A four-state model of the π population of C3 in the phenylthiyl radical, bounded by hand

The phenylthiyl radical, C₆H₅S, is the planar ring C(S)–CH–CH–CH–CH–CH, numbered 1 to 6 in that order, with S7 on C1. The ring atoms lie on a circle in the yz plane, with z pointing from its centre to C1 and numbers increasing from +z towards +y, and outside bonds are radial. Its bonds, and their symmetric copies, are C1–C2 = 1.42, C2–C3 = 1.39, C3–C4 = 1.40, C1–S7 = 1.73 and C–H = 1.09 Å. Take the Coulomb Hamiltonian Ĥ of 7 π electrons (50 more are frozen) in 7 orbitals: π₁² π₂² π₃² π₄¹ of Hartree–Fock (ROHF) in cc-pVDZ, and the 3 virtual π combinations closest to the STO-3G space. A is the π population of C3, the number of electrons in its atomic orbital, averaged over its C₂v images. Atomic orbitals are the valence STO-3G functions, projected on the active orbitals and Löwdin-orthogonalized.

Keep only the ROHF determinant Φ and the normalized parts π₃² → π₆² of ĤΦ, π₃ → π₆ of AΦ and π₂ π₃ → π₅ π₆ of ĤΦ. In that order, rounding defines a finite model. With rows separated by semicolons, the energy above Φ's, in 0.01 Eh, is
H = [0, 8, 0, 9; 8, 67, 0, 0; 0, 0, 41, −1; 9, 0, −1, 80],
and A = 1.0131 + 0.01B, with
B = [0, 0, 35, 0; 0, −1, 35, 0; 35, 35, −1, −9; 0, 0, −9, −4].
Enclose ⟨B⟩ in the lowest eigenvector ψ of H, whose eigenvalue is E₀. Bounds are rounded outwards.

The bounds on s² and 2sΔ, and the second proof's energy U, are rounded up before they are used. Widths and the percentage come from the printed numbers.

Without its first row and column, H has Gershgorin discs that start at 67, 41 − 1 = 40 and 80 − 1 = 79. By interlacing, its second eigenvalue is at least β = 40. The discs of B give −80 ≤ B ≤ 78. A trial vector with mean energy U and variance σ² is within an angle of ψ whose sine s obeys s² ≤ σ²/(σ² + (β − U)²). If B has mean b and variance Δ² in it, splitting ψ along and across it gives b − 2sΔ − s²(b + 80) ≤ ⟨B⟩ ≤ b + 2sΔ + s²(78 − b).

Φ itself has U = b = 0, σ² = 8² + 9² = 145 and Δ² = 35² = 1225. So s² ≤ 145/(145 + 40²) ≈ 0.0831, 2sΔ ≤ 20.2, and ⟨B⟩ lies in [−27, 27].

First-order perturbation theory gives (1, −8/67, 0/41, −9/80), and 20 times that rounds to v = (20, −2, 0, −2). Then v·v = 408, Hv = (−34, 26, 2, 20) and Bv = (0, 2, 648, 8), so U = −772/408 ≈ −1.89216, σ² = 2236/408 − U² ≈ 1.9001, b = −20/408 ≈ −0.049 and Δ² = 419972/408 − b² ≈ 1029. So s² ≤ 1.9001/(1.9001 + 41.892²) ≈ 0.00109, 2sΔ ≤ 2.12, and ⟨B⟩ lies in [−2.3, 2.2].

Correcting each entry but the first by its residual over H_ii − U gives (20, −2 − 22.2/68.9, −2/42.9, −2 − 16.2/81.9), and 5 times that rounds to v = (100, −12, 0, −11). Then v·v = 10265, Hv = (−195, −4, 11, 20) and Bv = (0, 12, 3179, 44), so U = −19672/10265 ≈ −1.9164150, σ² = 38562/10265 − U² ≈ 0.084002, b = −628/10265 ≈ −0.061 and Δ² = 10108121/10265 − b² ≈ 984.7. So s² ≤ 0.084002/(0.084002 + 41.916²) ≈ 4.79×10⁻⁵, 2sΔ ≤ 0.435, and ⟨B⟩ lies in [−0.51, 0.38].

A second proof needs no gap. If H + λB − L is positive, its mean in ψ gives λ⟨B⟩ ≥ L − E₀ ≥ L − U, with U = −1.9164 from the last v. Each L is just under the lowest eigenvalue of H + λB, found numerically, at the best of 12 round λ of each sign. For λ = 0.01 and L = −1.9223 that matrix is [1.9223, 8, 0.35, 9; 8, 68.9123, 0.35, 0; 0.35, 0.35, 42.9123, −1.09; 9, 0, −1.09, 81.8823]. Eliminating from the last row up, exactly but shown rounded, leaves [0.93308, 8, 0.46981; 8, 68.9123, 0.35; 0.46981, 0.35, 42.89779], then [0.92793, 7.99617; 7.99617, 68.90944], and finally 0.92793 − 7.99617²/68.90944 ≈ 6×10⁻⁵. All pivots are positive, so ⟨B⟩ ≥ (−1.9223 + 1.9164)/0.01 = −0.59.

For λ = −0.01 and L = −1.9179 that matrix is [1.9179, 8, −0.35, 9; 8, 68.9279, −0.35, 0; −0.35, −0.35, 42.9279, −0.91; 9, 0, −0.91, 81.9579]. Eliminating from the last row up, exactly but shown rounded, leaves [0.92959, 8, −0.25007; 8, 68.9279, −0.35; −0.25007, −0.35, 42.9178], then [0.92813, 7.99796; 7.99796, 68.92505], and finally 0.92813 − 7.99796²/68.92505 ≈ 6×10⁻⁵. All pivots are positive, so ⟨B⟩ ≤ (−1.9179 + 1.9164)/(−0.01) = 0.15.

The second proof's interval is 1.2 times narrower than the first proof's best. Together they put ⟨B⟩ in [−0.51, 0.15], and this model's ⟨A⟩ in [1.008, 1.0146]. Diagonalization (uncertified) gives E₀ = −1.9177, a second eigenvalue of 41.0 against β = 40, and ⟨B⟩ = −0.220, of whose size the width is 300%. With all ²B₁ states of these orbitals, ⟨A⟩ would be 1.003; the bounds cover neither the truncation nor the rounding.